One electron on the bare nuclei of C₅H₄N₂ (SMILES N#Cc1ccc[nH]1)

The 11 nuclei of C₅H₄N₂ are fixed by this idealized Z-matrix, in bohr and degrees:
N1
C2 N1 2.2
C3 C2 2.7 N1 180
C4 C3 2.6 C2 128
C5 C4 2.7 C3 107 C2 180
C6 C5 2.6 C4 107 C3 0
N7 C6 2.6 C5 108 C4 0
H8 C4 2.05 C3 126 C2 0
H9 C5 2.05 C4 127 C3 180
H10 C6 2.05 C5 131 C4 180
H11 N7 1.9 C3 125 C2 0
One nonrelativistic electron in ℝ³ has H = −½Δ − Σ Zᵢ/rᵢ in atomic units. We enclose the deepest levels of this ion, C₅H₄N₂⁴⁷⁺.

Bounds are rounded outwards (lower ones down, upper ones up). Percentages come from the printed numbers.

Near a nucleus Z, the other 10 attract by Φ + U₁ + U₂ + …, where the multipole Uₗ has the angular mean square (Mₗrˡ)²/(2l+1), so M₁ is the field. Its 1s level should be near e = −Z²/2 − Φ. Distances are shown rounded, but all sums use them unrounded.
N1: Φ = 6/2.2 + 6/4.9 + 6/6.82 + 6/9.09 + 6/8.97 + 7/6.67 + 1/7.17 + 1/11.0 + 1/10.7 + 1/6.85 ≈ 7.681, so e ≈ −32.181. The fields, 1.2 from C2, 0.25 from C3, 0.16 from N7, 0.13 from C4 and 6 more, combine to M₁ = 1.96; M₂ = 0.671 and M₃ = 0.273.
C2: Φ = 7/2.2 + 6/2.7 + 6/4.76 + 6/6.91 + 6/6.81 + 7/4.64 + 1/5.49 + 1/8.83 + 1/8.61 + 1/5.19 ≈ 10.526, so e ≈ −28.526. The fields, 1.4 from N1, 0.82 from C3, 0.33 from N7, 0.26 from C4 and 6 more, combine to M₁ = 0.232; M₂ = 1.09 and M₃ = 0.170.
C3: Φ = 7/4.9 + 6/2.7 + 6/2.6 + 6/4.26 + 6/4.22 + 7/2.57 + 1/4.15 + 1/6.25 + 1/6.15 + 1/3.98 ≈ 12.329, so e ≈ −30.329. The fields, 1.1 from N7, 0.89 from C4, 0.82 from C2, 0.34 from C6 and 6 more, combine to M₁ = 0.761; M₂ = 0.688 and M₃ = 0.310.
C4: Φ = 7/6.82 + 6/4.76 + 6/2.6 + 6/2.7 + 6/4.26 + 7/4.19 + 1/2.05 + 1/4.26 + 1/6.28 + 1/6.02 ≈ 10.941, so e ≈ −28.941. The fields, 0.89 from C3, 0.82 from C5, 0.40 from N7, 0.33 from C6 and 6 more, combine to M₁ = 1.64; M₂ = 0.520 and M₃ = 0.229.
C5: Φ = 7/9.09 + 6/6.91 + 6/4.26 + 6/2.7 + 6/2.6 + 7/4.21 + 1/4.26 + 1/2.05 + 1/4.24 + 1/6.04 ≈ 10.365, so e ≈ −28.365. The fields, 0.89 from C6, 0.82 from C4, 0.40 from N7, 0.33 from C3 and 6 more, combine to M₁ = 1.72; M₂ = 0.500 and M₃ = 0.225.
C6: Φ = 7/8.97 + 6/6.81 + 6/4.22 + 6/4.26 + 6/2.6 + 7/2.6 + 1/6.25 + 1/4.15 + 1/2.05 + 1/4.01 ≈ 10.629, so e ≈ −28.629. The fields, 1.0 from N7, 0.89 from C5, 0.34 from C3, 0.33 from C4 and 6 more, combine to M₁ = 1.79; M₂ = 0.540 and M₃ = 0.261.
N7: Φ = 7/6.67 + 6/4.64 + 6/2.57 + 6/4.19 + 6/4.21 + 6/2.6 + 1/6.17 + 1/6.19 + 1/4.06 + 1/1.9 ≈ 10.940, so e ≈ −35.440. The fields, 0.91 from C3, 0.89 from C6, 0.34 from C4, 0.34 from C5 and 6 more, combine to M₁ = 1.54; M₂ = 0.557 and M₃ = 0.263.

Cutting space into disjoint balls and their exterior, with Neumann conditions, lowers every level. For a nucleus alone in a ball of radius d, the slopes of hydrogen's regular s and p solutions at Zd give floors, in units of Z²: N (d = 0.8) has its first two levels above −0.503×49 and −0.181×49; C (d = 0.9) has its first two levels above −0.504×36 and −0.183×36; H (d = 0.6) has no level under −2.557. In C3's ball the others attract by at most Σ Z/(distance − 0.9) ≈ 7/4 + 6/1.8 + 6/1.7 + 6/3.36 + 6/3.32 + 7/1.67 + 1/3.25 + 1/5.35 + 1/5.25 + 1/3.08, which rounds up to 17.5. The exterior's potential is harmonic, so it is lowest on some ball's surface. For each ball, here are that attraction, the floors under its first two levels, and the floor under the potential on its surface.
ball | others | first | second | surface
N1 | 10.0 | −34.7 | −18.9 | −18.8
C2, C6 | 14.9 | −33.1 | −21.5 | −21.6
C3 | 17.5 | −35.7 | −24.1 | −24.2
C4 | 15.1 | −33.3 | −21.7 | −21.8
C5 | 14.3 | −32.5 | −20.9 | −21.0
N7 | 14.6 | −39.3 | −23.5 | −23.4
H11 (the worst H) | 14.1 | −16.7 | – | −15.8
So at most 7 levels lie under ρ = −24.2, set by C3's surface, and the ground energy is at least −39.3, against −1152 for the united atom.

With that count, Temple's lower bound lies about σ²/(−24.2 − e) under the energy of a trial function with variance σ². A plain 1s has σ² ≈ M₁²/Z² + 9M₂²/2Z⁴ + 45M₃²/Z⁶. The factor 1 + Σ Uₗ(1/(lZ²) + r/((l+1)Z)), over l ≤ L, cancels those multipoles and gains about 9M₁²/4Z⁴ + 15M₂²/2Z⁶ + 525M₃²/8Z⁸.
N1: σ² ≈ 1.96²/49 + 0.671²/534 + 0.273²/2614 ≈ 0.079, and with every remainder bounded it is at most 0.080, costing 0.080/7.98 = 0.010. Polarizing gains 0.0036 + 2.9×10⁻⁵ + 8.5×10⁻⁷, and leaves σ² ≤ 0.0014, 0.00017, 0.00012 for L = 1, 2, 3.
C2: σ² ≈ 0.232²/36 + 1.09²/288 + 0.170²/1037 ≈ 0.0056, and with every remainder bounded it is at most 0.0059, costing 0.0059/4.33 = 0.0014. Polarizing gains 9.3×10⁻⁵ + 0.00019 + 1.1×10⁻⁶, and leaves σ² ≤ 0.0044, 7.4×10⁻⁵, 4.8×10⁻⁵ for L = 1, 2, 3.
C3: σ² ≈ 0.761²/36 + 0.688²/288 + 0.310²/1037 ≈ 0.018, and with every remainder bounded it is at most 0.019, costing 0.019/6.13 = 0.0031. Polarizing gains 0.0010 + 7.6×10⁻⁵ + 3.8×10⁻⁶, and leaves σ² ≤ 0.0020, 0.00013, 2.6×10⁻⁵ for L = 1, 2, 3.
C4: σ² ≈ 1.64²/36 + 0.520²/288 + 0.229²/1037 ≈ 0.076, and with every remainder bounded it is at most 0.077, costing 0.077/4.74 = 0.016. Polarizing gains 0.0047 + 4.3×10⁻⁵ + 2.0×10⁻⁶, and leaves σ² ≤ 0.0015, 0.00027, 0.00020 for L = 1, 2, 3.
C5: σ² ≈ 1.72²/36 + 0.500²/288 + 0.225²/1037 ≈ 0.083, and with every remainder bounded it is at most 0.084, costing 0.084/4.17 = 0.020. Polarizing gains 0.0051 + 4.0×10⁻⁵ + 2.0×10⁻⁶, and leaves σ² ≤ 0.0015, 0.00029, 0.00023 for L = 1, 2, 3.
C6: σ² ≈ 1.79²/36 + 0.540²/288 + 0.261²/1037 ≈ 0.090, and with every remainder bounded it is at most 0.091, costing 0.091/4.43 = 0.021. Polarizing gains 0.0056 + 4.7×10⁻⁵ + 2.7×10⁻⁶, and leaves σ² ≤ 0.0018, 0.00036, 0.00028 for L = 1, 2, 3.
N7: σ² ≈ 1.54²/49 + 0.557²/534 + 0.263²/2614 ≈ 0.049, and with every remainder bounded it is at most 0.049, costing 0.049/11.2 = 0.0044. Polarizing gains 0.0022 + 2.0×10⁻⁵ + 7.9×10⁻⁷, and leaves σ² ≤ 0.00076, 7.4×10⁻⁵, 4.3×10⁻⁵ for L = 1, 2, 3.

Lehmann's method treats the 7 functions together: if (H−λ)(H−ρ) is negative on the span of m of them, m levels lie between λ and ρ. Terms between sites are bounded by Cauchy–Schwarz. This and Ritz's upper bounds take 1.0 s of interval arithmetic. The table has each level's enclosure without polarization, its widths before rounding as L grows, and the best enclosure.
level | near | L=0 | widths at L=1, 2, 3 | best | width/Φ
1 | N7 | [−35.4441, −35.4396] | 7×10⁻⁵, 6×10⁻⁶, 3×10⁻⁶ | [−35.441914, −35.441910] | 4×10⁻⁵%
2 | N1 | [−32.1909, −32.1809] | 0.0002, 2×10⁻⁵, 1×10⁻⁵ | [−32.18457, −32.18454] | 0.0004%
3 | C3 | [−30.3324, −30.3294] | 0.0003, 2×10⁻⁵, 5×10⁻⁶ | [−30.330510, −30.330504] | 5×10⁻⁵%
4 | C4 | [−28.958, −28.941] | 0.0003, 5×10⁻⁵, 4×10⁻⁵ | [−28.94606, −28.94601] | 0.0005%
5 | C6 | [−28.650, −28.629] | 0.0004, 8×10⁻⁵, 6×10⁻⁵ | [−28.63505, −28.63497] | 0.0008%
6 | C2 | [−28.5271, −28.5257] | 0.001, 2×10⁻⁵, 1×10⁻⁵ | [−28.52605, −28.52602] | 0.0003%
7 | C5 | [−28.386, −28.365] | 0.0004, 7×10⁻⁵, 5×10⁻⁵ | [−28.37050, −28.37044] | 0.0006%

The N levels spread over at least 3.25, from N7 up to N1. The C levels spread over at least 1.96, from C3 up to C5. To more digits C6's e is in [−28.6293587, −28.6293586], so level 5 lies between 0.00561 and 0.00570 below it. The balls' −39.3 was 11% too low.